How coarsely a T2′ certificate can be rounded: the radical CH₃SSi (SMILES [CH2][SiH]=S) with its H4–C–Si–S dihedral at 180°, in STO-3G

The radical CH₃SSi (SMILES [CH2][SiH]=S), with its H4–C–Si–S dihedral at 180°. Its nuclei are fixed at these points, in Å:
C 0.184 0.543 −1.914
Si 0.14 −0.475 −0.423
S −0.242 0.22 1.427
H4 0.392 0.148 −2.895
H5 0.002 1.603 −1.879
H6 0.411 −1.88 −0.662
We keep 17 electrons in 15 localized ROHF/STO-3G orbitals of the doublet, and freeze 22 core electrons. Filled in Hartree–Fock: 1 = σ(C–Si), 2 = σ(C–H4), 3 = σ(C–H5), 4 = σ(Si–S), 5 = π(Si–S), 6 = σ(Si–H6), 7 = s(S), 8 = p(S). Half filled: 9 = p(C). Empty: 10 = σ*(C–Si), 11 = σ*(C–H4), 12 = σ*(C–H5), 13 = σ*(Si–S), 14 = π*(Si–S), 15 = σ*(Si–H6).

H is the Hamiltonian in these orbitals, defined by its integrals rounded to doubles, and E₀ is its lowest doublet energy, in this finite basis and not the continuum. Energies are in millihartree, measured from the Hartree–Fock energy, rounded to −717.83037 hartree. Hartree–Fock means the solution that our iterations reach, which need not be the lowest. Bounds are proved, rounding errors included, and other numbers are only computed. The bounds are rounded outwards, and the windows between them come from the printed numbers. A solve can stop short of its optimum, usually by under 0.1 millihartree, so two solves of the same program can differ slightly.

A lower bound L comes from a semidefinite program that writes H − L as a sum of squares, plus terms that vanish at this electron number and spin. The P, Q and G conditions supply the squares O†O in which O is a sum of terms a_p a_q (P), of terms a†_p a†_q (Q), or of terms a†_p a_q and a constant (G). The T2′ condition supplies (C + u)†(C + u) + (C + v)(C + v)†, whose three-body parts cancel. Here C is a sum of cubic terms a†_p a_q a_r, and u and v are sums of single annihilators. We take the state with S_z = S, and use the terms of T2′ that change S_z by ½. The dual program minimizes the energy over one- and two-electron density matrices that give the vanishing terms a zero mean and no allowed square a negative one. No real state need have these relaxed density matrices.

An upper bound comes from a trial state, for which we try two or more choices of orbitals and starting point, suggested by a rough solve with T2′, and keep the most promising. Apart from the bound, we compute the state's second-order perturbation correction, from a random sample of its terms if there are too many to sum.

A selected-CI trial state of about 500,000 determinants in localized orbitals gives E₀ ≤ −173.4, and second-order perturbation theory would lower its energy by 0.05. P, Q and G give E₀ ≥ −229.2, so the window between the bounds is 55.8 wide.

With T2′, E₀ ≥ −175.7, a window of 2.3. We write each block of that certificate as orthogonal squares. Its Q, G and cubic terms then have about 170,000 nonzero coefficients, in √hartree. That number can depend on how many T2′ squares our solver starts with. We would like fewer and shorter coefficients. The few constants and single annihilators stay as they are, once the other terms are normal-ordered with respect to Hartree–Fock.

Any coefficients prove some bound. Subtract the Q, G and T2′ squares and the vanishing terms from H, choosing the latter so that no one-electron part is left. What remains is a constant c plus a sum over pairs of electrons of one two-electron operator K, which in an exact certificate would be the Gram matrix of the P squares. Each pair contributes at least K's lowest eigenvalue λ for its spin. With 9 electrons of spin up and 8 of spin down, there are 9·8/2 = 36 pairs ↑↑, 9·8 = 72 pairs ↑↓ and 8·7/2 = 28 ↓↓. So E₀ ≥ c + 36 λ(↑↑) + 72 λ(↑↓) + 28 λ(↓↓). In the tables we round c and each λ down, and work out that bound from them.

First we round each coefficient to a multiple of 2⁻ᵇ. That perturbs K, and does most harm where K was nearly zero. Its eigenvalues under 1 millihartree number m = 105 of 105 for ↑↑ pairs, 222 of 225 for ↑↓ pairs and 105 of 105 for ↓↓ pairs. If the perturbation's elements in that subspace were independent, with the root mean square s, Wigner's semicircle law would put λ at −2s√m.
b | nonzero coefficients | s (↑↑, ↑↓, ↓↓) | −2s√m | c | λ(↑↑) | λ(↑↓) | λ(↓↓) | E₀ ≥
24 | 100% | 2.0×10⁻⁵, 2.0×10⁻⁵, 2.0×10⁻⁵ | −4.1×10⁻⁴, −6.0×10⁻⁴, −4.1×10⁻⁴ | −175.64 | −0.0004 | −0.0006 | −0.0004 | −175.8
18 | 85% | 0.0013, 0.0012, 0.0012 | −0.027, −0.036, −0.025 | −175.64 | −0.0276 | −0.0390 | −0.0255 | −180.2
16 | 71% | 0.0047, 0.0046, 0.0045 | −0.096, −0.14, −0.092 | −175.57 | −0.103 | −0.145 | −0.0958 | −192.5
12 | 49% | 0.066, 0.064, 0.063 | −1.4, −1.9, −1.3 | −175.33 | −1.36 | −2.12 | −1.33 | −414.2
10 | 33% | 0.25, 0.25, 0.25 | −5.1, −7.4, −5.1 | −179.93 | −5.23 | −8.62 | −5.32 | −1137.9
8 | 14% | 0.89, 0.88, 0.90 | −18, −26, −18 | −177.24 | −18.7 | −30.2 | −19.9 | −3582.1
6 | 3.6% | 2.7, 2.5, 2.6 | −55, −74, −53 | −199.77 | −52.6 | −91.4 | −48.6 | −10035.0

Next we instead drop the coefficients below a threshold, and keep the others exact.
threshold | nonzero coefficients | c | λ(↑↑) | λ(↑↓) | λ(↓↓) | E₀ ≥
3×10⁻⁶ | 80% | −175.64 | −0.0185 | −0.0308 | −0.0185 | −179.1
3×10⁻⁵ | 60% | −175.64 | −0.141 | −0.250 | −0.120 | −202.1
1×10⁻⁴ | 51% | −175.65 | −0.460 | −0.656 | −0.444 | −251.9
0.003 | 10% | −152.74 | −25.3 | −39.9 | −25.7 | −4656.0
0.01 | 2.5% | 53.83 | −59.1 | −101 | −60.9 | −11051.0

Last, we round only the cubic terms, hold them fixed, and solve again for P, Q and G in full precision, so that those can absorb the error. To leave them more room, we may first multiply the sum of the T2′ squares by a factor θ. Without rounding, that would lose at most (1 − θ) times the 53.5 that T2′ gains. And the loss can't be less than the rounded squares' mean at the optimal relaxed density matrices, where the exact squares vanish. Our relaxed density matrices aren't fully converged, which can shift the means below by several tenths either way.
b | θ | nonzero cubic coefficients | mean of the rounded squares | E₀ ≥ | loss
13 | 1 | 87,000 | 0.13 | −194.0 | 18.3
13 | 0.99 | 86,000 | 0.13 | −177.3 | 1.6
13 | 0.95 | 86,000 | 0.12 | −178.1 | 2.4
8 | 1 | 22,000 | 11.9 | −707.9 | 532.2
8 | 0.97 | 22,000 | 11.8 | −585.7 | 410.0
8 | 0.95 | 22,000 | 11.7 | −507.5 | 331.8
6 | 1 | 5,300 | 52.1 | −1611.9 | 1436.2
6 | 0.9 | 4,900 | 48.2 | −1094.0 | 918.3
6 | 0.7 | 4,000 | 41.2 | −431.4 | 255.7